Projector identities for a valence-bond solid on a triangle with a tail

H is a sum over bonds i–j of polynomials in x = Sᵢ·Sⱼ (ħ = 1). Enclose its lowest eigenvalue E₀ for
  (a) spins 1, 1, 2, 1, with x² + 2x on 1–2; x² + 3x on 1–3, 2–3; x on 3–4
  (b) spins 1, 1, 3/2, 1/2, with x² + 5x on 1–2; 2x² + 7x on 1–3, 2–3; 4x on 3–4
  (c) spins 1, 1, 2, 1, with x² + 3x on 1–2; x² + 4x on 1–3, 2–3; x on 3–4

(a) On a bond of total spin S, x = [S(S+1) − sᵢ(sᵢ+1) − sⱼ(sⱼ+1)]/2, which gives each term's whole spectrum:
bonds | S | x | term
1–2 | 0, 1, 2 | −2, −1, 1 | 0, −1, 3
1–3, 2–3 | 1, 2, 3 | −3, −1, 2 | 0, −2, 10
3–4 | 1, 2, 3 | −3, −1, 2 | −3, −1, 2
The least values give E₀ ≥ −1 + 2·(−2) − 3 = −8.

Following Affleck, Kennedy, Lieb and Tasaki, split each spin s into 2s spins ½, put m singlets on each bond, and symmetrize each site. A bond then has S ≤ sᵢ + sⱼ − m. Expanding this state in coherent states shows that its ⟨x⟩ is (sᵢ + 1)(sⱼ + 1) times the mean of Ωᵢ·Ωⱼ for unit vectors with the weight Π(1 − Ωᵢ·Ωⱼ)ᵐ. On a bond in no loop, that mean is −m/(m + 2). On a loop of L single bonds it is (u + uᴸ⁻¹)/(1 + 3uᴸ), with u = −1/3. In the valence-bond state,
  1–2: m = 1 and S ≤ 1, so (x + 2)(x + 1) = x² + 3x + 2 vanishes and the term is −2 − x, with ⟨x⟩ = 2·2·(−1/4) = −1
  1–3, 2–3: m = 1 and S ≤ 2, so (x + 3)(x + 1) = x² + 4x + 3 vanishes and the term is −3 − x, with ⟨x⟩ = 2·3·(−1/4) = −3/2
  3–4: m = 2 and S ≤ 1, so x = −3 and the term is −3
This gives ⟨H⟩ = −1 + 2·(−3/2) − 3 = −7.

Hence −8 ≤ E₀ ≤ −7, a gap of 7.7% of the combined range of the leftover multiples of x (13). Numerically (uncertified) E₀ ≈ −7.0000, so the lower bound has all of the slack.

(b) The spectra are
bonds | S | x | term
1–2 | 0, 1, 2 | −2, −1, 1 | −6, −4, 6
1–3, 2–3 | 1/2, 3/2, 5/2 | −5/2, −1, 3/2 | −5, −5, 15
3–4 | 1, 2 | −5/4, 3/4 | −5, 3
The least values give E₀ ≥ −6 + 2·(−5) − 5 = −21.

In the valence-bond state,
  1–2: m = 1 and S ≤ 1, so (x + 2)(x + 1) = x² + 3x + 2 vanishes and the term is −2 + 2x, with ⟨x⟩ = 2·2·(−1/4) = −1
  1–3, 2–3: m = 1 and S ≤ 3/2, so (2x + 5)(x + 1) = 2x² + 7x + 5 vanishes and the term is −5
  3–4: m = 1 and S ≤ 1, so x = −5/4 and the term is −5
This gives ⟨H⟩ = −4 + 2·(−5) − 5 = −19.

Hence −21 ≤ E₀ ≤ −19, a gap of 33% of the combined range of the leftover multiples of x (6). Numerically E₀ ≈ −19.0000, so the lower bound has all of the slack.

(c) The spectra are
bonds | S | x | term
1–2 | 0, 1, 2 | −2, −1, 1 | −2, −2, 4
1–3, 2–3 | 1, 2, 3 | −3, −1, 2 | −3, −3, 12
3–4 | 1, 2, 3 | −3, −1, 2 | −3, −1, 2
The least values give E₀ ≥ −2 + 2·(−3) − 3 = −11.

In the valence-bond state,
  1–2: m = 1 and S ≤ 1, so (x + 2)(x + 1) = x² + 3x + 2 vanishes and the term is −2
  1–3, 2–3: m = 1 and S ≤ 2, so (x + 3)(x + 1) = x² + 4x + 3 vanishes and the term is −3
  3–4: m = 2 and S ≤ 1, so x = −3 and the term is −3
This gives ⟨H⟩ = −2 + 2·(−3) − 3 = −11. The bounds meet, so E₀ = −11.